A local average in the hard-core lattice gas on a two-dimensional net with coordination 4

The infinite net has sites A and B in each cell (x,y). The bonds are A–A(1,0), A–B, A–B(0,−1), B–B(0,1) and their translates, where a bare letter means cell 0. Each site holds n = 0 or 1 particles. The Boltzmann weight has a factor (1 − nᵢnⱼ) for each bond. Bound ⟨nᵢ⟩ on site A, averaged over the lattice's symmetries, in any periodic Gibbs state.

Bounds are rounded outwards (lower ones down, upper ones up), and the gaps between them come from the printed numbers.

Averaging over lattice symmetries keeps a state Gibbs. In a Gibbs state any finite set of free sites has Boltzmann probabilities given its boundary (the Dobrushin–Lanford–Ruelle equations), but the boundary's distribution is unknown. So any quantity's average lies between its least and greatest conditional mean, and terms that average to zero by symmetry may be added to it first. The tables give these conditional means, with one boundary state for each distinct row of means, and in each ⟨X⟩ is the wanted average. Boundary states that break an exclusion, or leave the free sites no allowed state, cannot occur and are left out.

Let site 0 = A be free, with the boundary 1 = A(1,0), 2 = A(−1,0), 3 = B, 4 = B(0,−1). Take X = n₀ and Y = (n₁ + n₂)/2. By symmetry ⟨X⟩ = ⟨Y⟩.
boundary | odds 0:1 | X | Y | X − (X − Y) | X − (1/3)(X − Y)
0000 | 1:1 | 1/2 | 0 | 0 | 1/3
0001 | 1:0 | 0 | 0 | 0 | 0
0100 | 1:0 | 0 | 1/2 | 0.500 | 0.167
1100 | 1:0 | 0 | 1 | 1.000 | 1/3
X − (X − Y) is least at 0000 and 0001, so ⟨X⟩ ≥ 0. X − (1/3)(X − Y) is greatest at 0000 and 1100, so ⟨X⟩ ≤ 1/3.

Let sites 0 = B(0,−1) and 1 = A be free, with the boundary 2 = A(0,−1), 3 = B, 4 = B(0,−2), 5 = A(1,0), 6 = A(−1,0). Take X = n₁, Y = (n₅ + n₆)/2, V = n₀ and W = n₃. By symmetry ⟨X⟩ = ⟨Y⟩ and ⟨V⟩ = ⟨W⟩.
boundary | odds 00:01:10 | X | Y | V | W | X − (3/7)(X − Y) − (1/7)(V − W) | X − (1/3)(X − Y)
00000 | 1:1:1 | 1/3 | 0 | 1/3 | 0 | 1/7 | 0.222
00001 | 1:0:1 | 0 | 1/2 | 1/2 | 0 | 1/7 | 0.167
00011 | 1:0:1 | 0 | 1 | 1/2 | 0 | 0.357 | 1/3
00100 | 1:1:0 | 1/2 | 0 | 0 | 0 | 0.286 | 1/3
00101 | 1:0:0 | 0 | 1/2 | 0 | 0 | 0.214 | 0.167
00111 | 1:0:0 | 0 | 1 | 0 | 0 | 0.429 | 1/3
01000 | 1:0:0 | 0 | 0 | 0 | 1 | 1/7 | 0
01001 | 1:0:0 | 0 | 1/2 | 0 | 1 | 0.357 | 0.167
01011 | 1:0:0 | 0 | 1 | 0 | 1 | 0.571 | 1/3
X − (3/7)(X − Y) − (1/7)(V − W) is least at 00000, 00001 and 01000, so ⟨X⟩ ≥ 1/7. X − (1/3)(X − Y) is greatest at 00011, 00100 and two other rows, so ⟨X⟩ ≤ 1/3.

Let sites 0 = A and 1 = A(1,0) be free, with the boundary 2 = A(−1,0), 3 = B, 4 = B(0,−1), 5 = A(2,0), 6 = B(1,0), 7 = B(1,−1). Take X = (n₀ + n₁)/2 and Y = (n₂ + n₅)/2. By symmetry ⟨X⟩ = ⟨Y⟩.
boundary | odds 00:01:10 | X | Y | X − (X − Y) | X − (1/7)(X − Y)
000000 | 1:1:1 | 1/3 | 0 | 0 | 2/7
000001 | 1:0:1 | 1/4 | 0 | 0 | 0.214
000100 | 1:0:1 | 1/4 | 1/2 | 0.500 | 2/7
001001 | 1:0:0 | 0 | 0 | 0 | 0
001100 | 1:0:0 | 0 | 1/2 | 0.500 | 0.071
100100 | 1:0:0 | 0 | 1 | 1.000 | 0.143
X − (X − Y) is least at 000000, 000001 and 001001, so ⟨X⟩ ≥ 0. X − (1/7)(X − Y) is greatest at 000000 and 000100, so ⟨X⟩ ≤ 2/7.

Let sites 0 = A, 1 = B and 2 = A(0,1) be free, with the boundary 3 = A(1,0), 4 = A(−1,0), 5 = B(0,−1), 6 = B(0,1), 7 = A(1,1), 8 = A(−1,1). Take X = (n₀ + n₂)/2, Y = (n₃ + n₄ + n₇ + n₈)/4, V = n₁ and W = (n₅ + n₆)/2. By symmetry ⟨X⟩ = ⟨Y⟩ and ⟨V⟩ = ⟨W⟩.
boundary | odds 000:001:010:100:101 | X | Y | V | W | X − (9/17)(X − Y) − (3/19)(V − W) | X − (8/29)(X − Y) + (2/47)(V − W)
000000 | 1:1:1:1:1 | 2/5 | 0 | 1/5 | 0 | 253/1615 | 2032/6815
000001 | 1:0:1:1:0 | 1/6 | 1/4 | 1/3 | 0 | 0.158 | 0.204
000011 | 1:0:1:1:0 | 1/6 | 1/2 | 1/3 | 0 | 0.291 | 0.273
000100 | 1:0:0:1:0 | 1/4 | 0 | 0 | 1/2 | 0.197 | 0.160
000101 | 1:0:0:1:0 | 1/4 | 1/4 | 0 | 1/2 | 0.329 | 0.229
000111 | 1:0:0:1:0 | 1/4 | 1/2 | 0 | 1/2 | 0.461 | 0.298
001001 | 1:0:0:0:0 | 0 | 1/4 | 0 | 1/2 | 0.211 | 0.048
001011 | 1:0:0:0:0 | 0 | 1/2 | 0 | 1/2 | 0.344 | 0.117
001100 | 1:0:0:0:0 | 0 | 0 | 0 | 1 | 0.158 | −0.043
001101 | 1:0:0:0:0 | 0 | 1/4 | 0 | 1 | 0.290 | 0.026
001111 | 1:0:0:0:0 | 0 | 1/2 | 0 | 1 | 0.423 | 0.095
010001 | 1:0:1:0:0 | 0 | 1/2 | 1/2 | 0 | 0.186 | 0.159
010011 | 1:0:1:0:0 | 0 | 3/4 | 1/2 | 0 | 0.318 | 0.228
010111 | 1:0:0:0:0 | 0 | 3/4 | 0 | 1/2 | 0.476 | 0.186
011111 | 1:0:0:0:0 | 0 | 3/4 | 0 | 1 | 0.555 | 0.164
110011 | 1:0:1:0:0 | 0 | 1 | 1/2 | 0 | 0.450 | 0.297
110111 | 1:0:0:0:0 | 0 | 1 | 0 | 1/2 | 0.608 | 0.255
111111 | 1:0:0:0:0 | 0 | 1 | 0 | 1 | 0.687 | 0.233
X − (9/17)(X − Y) − (3/19)(V − W) is least at 000000, so ⟨X⟩ ≥ 253/1615. X − (8/29)(X − Y) + (2/47)(V − W) is greatest at 000000, so ⟨X⟩ ≤ 2032/6815.

Let sites 0 = B(0,−1), 1 = A and 2 = B be free, with the boundary 3 = A(0,−1), 4 = B(0,−2), 5 = A(1,0), 6 = A(−1,0), 7 = A(0,1), 8 = B(0,1). Take X = n₁ and Y = (n₅ + n₆)/2. By symmetry ⟨X⟩ = ⟨Y⟩.
boundary | odds 000:001:010:100 | X | Y | X − (1/3)(X − Y)
000000 | 1:1:1:1 | 1/4 | 0 | 1/6
000001 | 1:0:1:1 | 1/3 | 0 | 0.222
000100 | 1:1:0:1 | 0 | 1/2 | 1/6
001100 | 1:1:0:1 | 0 | 1 | 1/3
010001 | 1:0:1:0 | 1/2 | 0 | 1/3
X − (1/3)(X − Y) is least at 000000 and 000100, so ⟨X⟩ ≥ 1/6. X − (1/3)(X − Y) is greatest at 001100 and 010001, so ⟨X⟩ ≤ 1/3.

Using every such identity gives a linear program for the boundary states' probabilities. Each row below adds one set of free sites, which replaces any that it contains. Gaps are relative to |⟨nᵢ⟩|, which is 0.210 at the last row's midpoint.
region added | unknowns | ⟨nᵢ⟩ ≥ | ⟨nᵢ⟩ ≤ | gap | time
each single site | 12 | 0.099 | 0.334 | 112% | 0.01 s
B(0,−1), A | 18 | 0.166 | 0.273 | 51% | 0.01 s
B, B(0,1) | 30 | 0.166 | 0.273 | 51% | 0.02 s
A, A(1,0) | 43 | 0.166 | 0.241 | 36% | 0.03 s
A, B, A(0,1) | 49 | 0.186 | 0.241 | 26% | 0.02 s
B(0,−1), A, B | 55 | 0.188 | 0.233 | 21% | 0.03 s
A, B, B(0,1), A(0,2) | 103 | 0.191 | 0.233 | 20% | 0.05 s
A, B, A(0,1), B(0,1), A(0,2) | 97 | 0.195 | 0.232 | 18% | 0.03 s
A, B, A(1,0), B(1,0), A(0,1), A(1,1) | 160 | 0.198 | 0.223 | 12% | 0.05 s
B(0,−1), A, B, A(1,0), B(1,0), A(0,1), A(1,1) | 468 | 0.199 | 0.220 | 10% | 0.7 s

In row 10, the range is [0.000, 0.501] from one region and its own symmetries alone, [0.184, 0.238] with identities between single sites and [0.198, 0.221] with those between pairs. The largest shifts, in total variation, that each neighbour alone can cause in a site's distribution sum to as much as 4×1/2 = 2.00, so Dobrushin's criterion does not apply. With an added weight w^(nᵢ) for each site, row 10 gives [0.187, 0.203] at w = 4/5, [0.192, 0.210] at w = 7/8, [0.206, 0.230] at w = 8/7 and [0.211, 0.236] at w = 5/4.